Quantum Max Cut on a tree with 6 vertices

On 6 qubits, hᵢⱼ = (1 − SWAPᵢⱼ)/2 projects on a singlet. Bound the top eigenvalue λ of Σ hᵢⱼ over the 5 edges 1–2, 2–3, 3–4, 4–5, 4–6.

Bounds are rounded outwards (lower ones down, upper ones up). Percentages come from the printed bounds, and the share of λ that the matching achieves is rounded down.

Any state's score bounds λ from below. A maximum cut, {1,3,5,6} | {2,4}, takes every edge, and scores 5/2 as a product state. Singlets on the matching 2–3, 4–6 leave 1/4 on the other edges, and score 2 + 3/4 = 2.75.

From above, a star of d edges has Σh ≤ (d+1)/2, so the positive parts of 2⟨h⟩ − 1 form a fractional matching. Its dual, yᵢ + yⱼ ≥ 1 with y = 1 on {2,4} (0 elsewhere), gives λ ≤ (5 + 2)/2 = 3.5.

Squares of Hermitian operators are nonnegative, and expand by h² = h and {hᵢⱼ, hᵢₖ} = (hᵢⱼ + hᵢₖ − hⱼₖ)/2.
  (3 − 2(h₁₂ + h₂₃))² = 9 − 6(h₁₂ + h₂₃) − 2h₁₃, weight 1
  (2 − (h₃₄ + h₄₅ + h₄₆))² = 4 − 2(h₃₄ + h₄₅ + h₄₆) − 0.5(h₃₅ + h₃₆ + h₅₆), weight 3
The weighted sum is ≥ 0, with constant 9 + 3×4 = 21. Dropping non-edges, each coefficient of −h should reach 6:
  1–2: 6
  2–3: 6
  3–4: 3×2 = 6
  4–5, 4–6: 3×2 = 6
So λ ≤ 21/6 = 3.5.

Diagonalization certifies 3.43764 ≤ λ ≤ 3.43765. Measured from the lower end, the stars are 1.8% off and these squares 1.8%. At level k of a hierarchy, a semidefinite program finds the best sum of squares of degree-k polynomials in Paulis or swaps:
  Pauli level 1 (11 moments): λ ≤ 5.0001, 45% off
  swap level 1 (38 moments): λ ≤ 3.4431, 0.16% off
  Pauli level 2 (38 moments): λ ≤ 3.43856, 0.027% off
  swap level 2 (47 moments, 0.1 s): λ ≤ 3.43765, <0.001% off

Uncertified ⟨h⟩ at swap level 1 (in brackets, the top eigenstate), for one edge of each symmetry class: 0.81 (0.83) on 1–2, 0.66 (0.65) on 2–3, 0.59 (0.58) on 3–4, 0.69 (0.69) on 4–5.

Total spin 3 scores 0. For each lower total spin S, the top eigenvalue, and its bound from swap level 1 with ⟨hS²⟩ = S(S+1)⟨h⟩ imposed:
  S = 2, irrep [5,1], dimension 6 − 1 = 5: x/2 ≈ 2.107, where x³ − 6x² + 8x − 2 = 0; bound 2.108
  S = 1, irrep [4,2], dimension 15 − 6 = 9: 3.438; bound 3.441
  S = 0, irrep [3,3], dimension 20 − 15 = 5: x/2 ≈ 3.146, where x³ − 12x² + 41x − 32 = 0; bound 3.147
Only S = 1 has a bound reaching λ.

By the printed squares alone, the matching achieves 2.75/3.5 ≥ 78.5% of λ.